Temple's bound with a proved gap for furfural in the Hubbard model

The molecule is C₅H₄O₂, with the SMILES O=Cc1ccco1. Its seven heavy atoms, numbered in that order, have one π orbital each, and the seven bonds are 1–2–…–7 and 3–7. The Hamiltonian is H = −t Σ hᵢⱼ + Σ εᵢnᵢ + U Σ nᵢ↑nᵢ↓, where hᵢⱼ = Σσ (c†ᵢσ cⱼσ + h.c.) hops along a bond. Here t = 1 and U = 0.5, so energies are in units of t. The site energy εᵢ is −1 on oxygen 1, −2.25 on oxygen 7, and 0 elsewhere.

With eight π electrons and total spin 0, this finite lattice model has 490 multiplets, with energies E₀ ≤ E₁ ≤ …. We bound E₀ from both sides, using only products of the Hamiltonian with vectors.

Bounds are rounded outwards: lower ones (including Temple's ρ) down, and upper ones (the mean energies) up. Differences and percentages come from the printed numbers.

Temple's inequality says that a state with mean energy m and variance σ² gives E₀ ≥ m − σ²/(ρ − m), provided that m < ρ ≤ E₁. It follows from ⟨(H − E₀)(H − ρ)⟩ ≥ 0. A Ritz value for E₁ is an upper bound, so it can't serve as ρ. But the repulsion is positive, so no level Eⱼ falls as U grows, with the site energies held fixed, and at U = 0 all are known. The Hückel levels are −3.0840, −1.7673, −1.2834, −0.7087, 0.4321, 1.3624 and 1.7989. Listing their occupations from the lowest up, the free singlets begin:

level | occupations | energy
E₀ | 2222 | −13.6868
E₁ | 22211 | −12.5460
E₂ | 22121 | −11.9713
E₃ | 222101 | −11.6157
E₄ | 21221 | −11.4874
E₅ | 22202 | −11.4052

The free E₁ gives ρ = −12.546, but at U = 0.5 the best trial state has m = −12.4704449, which is above it. So start from E₂ ≥ −11.972 and raise U in steps, with the start and the steps planned from the numerical low spectrum up to the final U. Eⱼ ≥ x means that at most j levels lie below x, so finding i of them in a window under x leaves at most j − i below the window, there and at all larger U. Residuals verify each value to 10⁻⁴ (<0.01 s in all, without the planning).

U | known | eigenvalues found below that | conclusion
0.2 | E₂ ≥ −11.972 | −12.0390 | E₁ ≥ −12.040

So ρ = −12.040 is valid at U = 0.5. The trial states are Lanczos vectors grown from the free ground singlet, which has Σ⟨nᵢ↑nᵢ↓⟩ = 0.6095 + 0.1219 + 0.2729 + 0.2345 + 0.3018 + 0.1933 + 0.7647 = 2.4986, and so m ≈ −13.6868 + 0.5×2.4986. The tridiagonal matrix begins with −12.44, −7.35, −6.80, −5.71, −3.55 on its diagonal and 0.38, 1.76, 2.70, 3.56 beside it. Lehmann's bound is Temple's for the vector of the same Krylov space that makes it highest. Widths are shares of the 0.0334 that m gains in all.

Lanczos steps | m ≥ E₀ | σ² | ρ − m | Temple | width | Lehmann | width
0 | −12.437 | 0.144 | 0.397 | −12.80 | 1087% | −12.80 | 1087%
1 | −12.4656 | 0.0170 | 0.4256 | −12.506 | 121% | −12.502 | 109%
2 | −12.4689 | 0.00481 | 0.4289 | −12.481 | 36% | −12.4773 | 25%
3 | −12.4698 | 0.00215 | 0.4298 | −12.4749 | 15% | −12.4729 | 9.3%
4 | −12.4702 | 0.000838 | 0.4302 | −12.4722 | 6.0% | −12.4714 | 3.6%
6 | −12.470408 | 0.000172 | 0.430408 | −12.47081 | 1.2% | −12.47061 | 0.60%
8 | −12.470440 | 0.0000278 | 0.430440 | −12.470505 | 0.19% | −12.470476 | 0.11%
10 | −12.4704449 | 0.0000028 | 0.4304449 | −12.470452 | 0.021% | −12.470450 | 0.015%

Taking E₀ ≈ −12.4704449, after no steps the upper bound is off by 0.033 and Temple's by 0.33. The inequality allows the admixed states to sit at ρ, 0.430 above E₀, while their typical excitation energy σ²/(m − E₀) is 0.144/0.033 ≈ 4.4. The numerical E₁ ≈ −11.300 in place of ρ would narrow Temple's last bracket by a factor of 2.72. Temple's last bound is −12.470452, and Lehmann's best gives −12.470450 ≤ E₀ ≤ −12.4704449. This singlet is nondegenerate, with the next at least 0.4304449 higher.